26 free fermions in a floor plan of eight rectangles

A B C
D E ·
F G H

The lettered columns are 3, 2 and 3 wide, and the rows, from the top, 3, 2 and 2 high. Spinless fermions fill the lowest 26 levels λₙ of the continuum −∇² in their union, which has hard walls. Bound each level and the total energy. Which particle numbers close a shell?

Bounds, including those on the gaps between levels, are rounded outwards (lower ones down, upper ones up). Gaps and percentages come from the printed bounds.

With area 50, the Li–Yau bound on the sum is 2π×26²/50 ≥ 84.94. Cutting the region into rectangles, and freeing each side that isn't entirely wall, lowers every level. A rectangle's levels are π² times the sum of (half-waves/length)² along x and y:

piece | size | hard on | levels/π²
ABDEFG | 5×7 | left, bottom, top | (1/10)² + (1/7)² = 149/4900; (1/10)² + (2/7)² = 449/4900; (3/10)² + (1/7)² = 541/4900; (3/10)² + (2/7)² = 841/4900; (1/10)² + (3/7)² = 949/4900; (1/2)² + (1/7)² = 53/196; (3/10)² + (3/7)² = 1341/4900; (1/2)² + (2/7)² = 65/196; (1/10)² + (4/7)² = 1649/4900; (3/10)² + (4/7)² = 2041/4900; (1/2)² + (3/7)² = 85/196; (7/10)² + (1/7)² = 2501/4900; (1/10)² + (5/7)² = 2549/4900; (7/10)² + (2/7)² = 2801/4900; (1/2)² + (4/7)² = 113/196; (3/10)² + (5/7)² = 2941/4900; (7/10)² + (3/7)² = 3301/4900; (1/10)² + (6/7)² = 3649/4900; (1/2)² + (5/7)² = 149/196; too high: (7/10)² + (4/7)² = 4001/4900
C | 3×3 | right, bottom, top | (1/6)² + (1/3)² = 5/36; (1/2)² + (1/3)² = 13/36; (1/6)² + (2/3)² = 17/36; (1/2)² + (2/3)² = 25/36; (5/6)² + (1/3)² = 29/36; too high: (1/6)² + 1 = 37/36
H | 3×2 | right, bottom, top | (1/6)² + (1/2)² = 5/18; (1/2)² + (1/2)² = 1/2; too high: (5/6)² + (1/2)² = 17/18

Hard partitions raise every level:

piece | size | levels/π²
ABDEFG | 5×7 | (1/5)² + (1/7)² = 74/1225; (1/5)² + (2/7)² = 149/1225; (2/5)² + (1/7)² = 221/1225; (1/5)² + (3/7)² = 274/1225; (2/5)² + (2/7)² = 296/1225; (2/5)² + (3/7)² = 421/1225; (1/5)² + (4/7)² = 449/1225; (3/5)² + (1/7)² = 466/1225; (3/5)² + (2/7)² = 541/1225; (2/5)² + (4/7)² = 596/1225; (3/5)² + (3/7)² = 666/1225; (1/5)² + (5/7)² = 674/1225; (4/5)² + (1/7)² = 809/1225; (2/5)² + (5/7)² = 821/1225; (3/5)² + (4/7)² = 841/1225; (4/5)² + (2/7)² = 884/1225; (1/5)² + (6/7)² = 949/1225; (4/5)² + (3/7)² = 1009/1225; (3/5)² + (5/7)² = 1066/1225; (2/5)² + (6/7)² = 1096/1225; too high: (4/5)² + (4/7)² = 1184/1225
C | 3×3 | (1/3)² + (1/3)² = 2/9; (1/3)² + (2/3)² = 5/9; (2/3)² + (1/3)² = 5/9; (2/3)² + (2/3)² = 8/9; too high: (1/3)² + 1 = 10/9
H | 3×2 | (1/3)² + (1/2)² = 13/36; (2/3)² + (1/2)² = 25/36; too high: (1/3)² + 1 = 10/9

Crouzeix–Raviart levels μₙ on triangles of diameter at most h give 1/λₙ ≤ 1/μₙ + (0.1893h)² (Liu). This proves λ₂₉ ≥ 9.42, which lets the Lehmann–Goerisch method turn 28 piecewise polynomial Ritz functions into lower bounds. Level by level, there are four lower bounds and two upper ones:

n | ≥ cut | ≥ enclosing 8×7 box | ≥ Liu | ≥ Lehmann | ≤ Ritz | ≤ partitioned
1 | 0.300 | 0.355 | 0.557 | 0.55861 | 0.55863 | 0.597
2 | 0.904 | 0.818 | 1.084 | 1.08771 | 1.08772 | 1.201
3 | 1.089 | 0.959 | 1.436 | 1.44334 | 1.44335 | 1.781
4 | 1.370 | 1.422 | 1.820 | 1.82866 | 1.82867 | 2.194
5 | 1.693 | 1.589 | 2.122 | 2.13343 | 2.13345 | 2.208
6 | 1.911 | 1.966 | 2.252 | 2.26457 | 2.26458 | 2.385
7 | 2.668 | 2.193 | 2.841 | 2.86051 | 2.86052 | 3.392
8 | 2.701 | 2.429 | 3.194 | 3.21471 | 3.21472 | 3.565
9 | 2.741 | 2.668 | 3.411 | 3.44019 | 3.44021 | 3.618
10 | 3.273 | 3.200 | 3.561 | 3.58371 | 3.58372 | 3.755
11 | 3.321 | 3.273 | 3.813 | 3.84484 | 3.84485 | 4.359
12 | 3.564 | 3.376 | 4.369 | 4.41067 | 4.41069 | 4.802
13 | 4.110 | 3.839 | 4.464 | 4.50451 | 4.50453 | 5.366
14 | 4.280 | 4.056 | 4.878 | 4.92485 | 4.92487 | 5.431
15 | 4.660 | 4.280 | 5.123 | 5.17641 | 5.17643 | 5.484
16 | 4.934 | 4.610 | 5.370 | 5.42123 | 5.42126 | 5.484
17 | 5.037 | 4.660 | 5.581 | 5.64419 | 5.64422 | 6.518
18 | 5.134 | 5.189 | 6.081 | 6.15930 | 6.15937 | 6.615
19 | 5.641 | 5.652 | 6.290 | 6.36550 | 6.36557 | 6.776
20 | 5.690 | 5.668 | 6.543 | 6.63223 | 6.63229 | 6.854
21 | 5.923 | 5.690 | 6.712 | 6.80080 | 6.80095 | 7.123
22 | 6.648 | 5.753 | 7.208 | 7.31547 | 7.31556 | 7.646
23 | 6.853 | 6.357 | 7.496 | 7.59413 | 7.59437 | 8.130
24 | 7.349 | 6.423 | 7.625 | 7.73857 | 7.73882 | 8.589
25 | 7.502 | 7.078 | 8.253 | 8.38920 | 8.38963 | 8.773
26 | 7.950 | 7.364 | 8.450 | 8.58425 | 8.58511 | 8.831

Below, bracketing sums the cut and partitioned columns, and the finer Liu row and the last row sum theirs. The other rows are separate runs. Rows with a polynomial degree use Lehmann–Goerisch and Ritz, on meshes that are plain or graded towards the re-entrant corners. Liu's totals are compared with the last upper bound.

method | size | total ≥ | total ≤ | gap/upper | time
bracketing | 3 and 3 pieces | 107 | 132 | 19% | –
Liu, h = 0.75 | 644 edges | 103.5 | – | 15% | 0.1 s
Liu, h = 0.19 | 10640 edges | 120.5 | – | 1.2% | 2.2 s
degree 2 | 197 functions | no bound, as Ritz value 28 is 9.915 | 127.0 | – | 10 ms
degree 3 | 463 functions | 119.9 | 122.4 | 2.0% | 50 ms
degree 3, graded | 667 functions | 120.4 | 122.3 | 1.6% | 90 ms
degree 5, graded | 2491 functions | 121.9215 | 121.9241 | 0.0021% | 0.4 s

With λ₂₇ ≥ 8.68105, the lower bounds' mean spacing is 0.312. The widest proved gaps follow 24 particles (at least 0.650, or 2.1 spacings), six particles (at least 0.595, or 1.9 spacings) and eleven particles (at least 0.565, or 1.8 spacings). Even the narrowest, after twelve particles, is at least 0.093, so all 26 levels are simple.